Ground-state positivity for a cluster–Ising model on a star with three arms

Each site has a spin ½ with Pauli matrices X, Y, Z, and a string is a product of these. Without a trial state, bound ⟨O⟩ from below in every ground state, for
  (a) H = −2X₁Z₂Z₃Z₄ − 2Z₁X₂ − 2Z₁X₃ − 2Z₁X₄ + X₁X₂ + X₁X₃ + X₁X₄
    O = Z₁X₃
  (b) H = −X₁Z₂Z₃Z₄ − Z₁X₂ − Z₁X₃ − Z₁X₄ + 3Z₁Z₂ + 3Z₁Z₃ + 3Z₁Z₄
    O = Z₁X₃
  (c) H = −X₁Z₂Z₃Z₄ − 4Z₁X₂ − 4Z₁X₃ − 4Z₁X₄ + 2Z₁Z₂ + 2Z₁Z₃ + 2Z₁Z₄
    O = −Z₁Z₄

Lower bounds are rounded down. Percentages come from the rounded numbers as printed.

(a) No operator A can lower a ground state's energy E₀, so ⟨A†[H, A]⟩ = ⟨A†(H − E₀)A⟩ ≥ 0. Write Re for the Hermitian part. Squares have nonnegative means in any state. A commutator with H has mean 0 in any eigenstate. Take
  A₁ = X₁ + iY₁X₃ − X₃
    [H, A₁] = 4iX₁Z₂Y₃Z₄ − 4iY₁X₂ − 4X₁X₂X₃ − 2Z₁X₂X₃ − 4iY₁X₃ − 4X₁ − 2Z₁ − 4iY₁X₄ − 4X₁X₃X₄ − 2Z₁X₃X₄
    Re(A₁†[H, A₁]) = −8 + 4X₁Z₂Z₃Z₄ + 10Z₁X₂ − 8X₂X₃ + 10Z₁X₃ + 10Z₁X₄ − 8X₃X₄ + 2X₁X₂ + 2X₁X₃ + 2X₁X₄ + 4Z₁Z₂Z₃Z₄
  A₂ = 3Z₃ − 3iZ₁Y₃ + iX₁Y₃
    [H, A₂] = −4Z₂X₃Z₄ − 2Y₁X₂Y₃ + 12iZ₁Y₃ − 14Z₃ − 2Y₁Y₃X₄ − 6iX₁Y₃
    Re(A₂†[H, A₂]) = −84 + 4X₁Z₂Z₃Z₄ − 2Z₁X₂ + 78Z₁X₃ − 2Z₁X₄ − 6X₁X₂ − 32X₁X₃ − 6X₁X₄ − 12Z₁Z₂Z₃Z₄
  A₃ = 5Z₁X₃ + 8X₁X₃ − 2Y₁Z₂Y₃Z₄ + iY₁X₂X₃ + 9iY₁ + iY₁X₃X₄
    A₃†A₃ = 176 − 20X₁Z₂Z₃Z₄ + 10X₁X₂ + 90X₁X₃ + 10X₁X₄ + 32Z₁Z₂Z₃Z₄ − 16Z₁X₂ − 144Z₁X₃ − 16Z₁X₄ + 18X₂X₃ + 2X₂X₄ + 18X₃X₄
  i[H, Y₁]/2 = 2Z₁Z₂Z₃Z₄ − 2X₁X₂ − 2X₁X₃ − 2X₁X₄ − Z₁X₂ − Z₁X₃ − Z₁X₄, whose mean is 0
Let W = 6Re(A₁†[H, A₁]) + 9Re(A₂†[H, A₂]) + 3A₃†A₃ − 6(i[H, Y₁]/2), and compare it with O term by term:
operator | coefficient in W | in 336·O
Z₁X₃ | 6·10 + 9·78 + 3·(−144) − 6·(−1) = 336 | 336
X₁Z₂Z₃Z₄ | 6·4 + 9·4 + 3·(−20) = 0 | 0
Z₁X₂ | 6·10 + 9·(−2) + 3·(−16) − 6·(−1) = 0 | 0
X₂X₃ | 6·(−8) + 3·18 = 6 | 0
Z₁X₄ | 6·10 + 9·(−2) + 3·(−16) − 6·(−1) = 0 | 0
X₃X₄ | 6·(−8) + 3·18 = 6 | 0
X₁X₂ | 6·2 + 9·(−6) + 3·10 − 6·(−2) = 0 | 0
X₁X₃ | 6·2 + 9·(−32) + 3·90 − 6·(−2) = 6 | 0
X₁X₄ | 6·2 + 9·(−6) + 3·10 − 6·(−2) = 0 | 0
Z₁Z₂Z₃Z₄ | 6·4 + 9·(−12) + 3·32 − 6·2 = 0 | 0
X₂X₄ | 3·2 = 6 | 0
1 | 6·(−8) + 9·(−84) + 3·176 = −276 | 0
So 336·O = W + 276 − 6X₂X₃ − 6X₃X₄ − 6X₁X₃ − 6X₂X₄. As ⟨W⟩ ≥ 0 and no string's mean exceeds 1 in size, ⟨O⟩ ≥ (276 − 6 − 6 − 6 − 6)/336 = 3/4 = 0.75.

Numerically (uncertified) the mean is 0.936, of which the bound proves 80%.

(b) Take
  A₁ = 3Z₃ − iZ₁Y₃
    [H, A₁] = 6iZ₁Y₃ − 2Z₃ − 6X₃
    Re(A₁†[H, A₁]) = −12 + 20Z₁X₃ − 6Z₁Z₃
  A₂ = 5X₁ + 2iY₁X₃ − 5iY₁Z₃
    A₂†A₂ = 54 − 20Z₁X₃ + 50Z₁Z₃
Let W = 9Re(A₁†[H, A₁]) + A₂†A₂:
operator | in W | in 160·O
Z₁X₃ | 9·20 − 20 = 160 | 160
Z₁Z₃ | 9·(−6) + 50 = −4 | 0
1 | 9·(−12) + 54 = −54 | 0
So 160·O = W + 54 + 4Z₁Z₃. Thus ⟨O⟩ ≥ (54 − 4)/160 = 5/16 = 0.3125.

Numerically the mean is 0.349, of which the bound proves 90%.

(c) Take
  A₁ = 3Y₄ + 9iZ₁X₄ − iZ₁Z₄
    [H, A₁] = 6iX₁Z₂Z₃X₄ + 2Y₁Z₂Z₃ − 24iZ₁Z₄ − 28Y₄ − 12iZ₁X₄
    Re(A₁†[H, A₁]) = −168 + 20X₁Z₂Z₃Z₄ + 12Y₁Z₂Z₃Y₄ + 44Z₁X₄ − 288Z₁Z₄ − 18X₁Z₂Z₃X₄
  i[H, Y₄]/2 = −X₁Z₂Z₃X₄ + 4Z₁Z₄ + 2Z₁X₄, whose mean is 0
Let W = Re(A₁†[H, A₁]) − 18(i[H, Y₄]/2):
operator | in W | in 360·O
Z₁Z₄ | −288 − 18·4 = −360 | −360
X₁Z₂Z₃Z₄ | 20 | 0
Y₁Z₂Z₃Y₄ | 12 | 0
Z₁X₄ | 44 − 18·2 = 8 | 0
X₁Z₂Z₃X₄ | −18 − 18·(−1) = 0 | 0
1 | −168 | 0
So 360·O = W + 168 − 20X₁Z₂Z₃Z₄ − 12Y₁Z₂Z₃Y₄ − 8Z₁X₄. Thus ⟨O⟩ ≥ (168 − 20 − 12 − 8)/360 = 16/45 ≥ 0.3555.

Numerically the mean is 0.383, of which the bound proves 93%.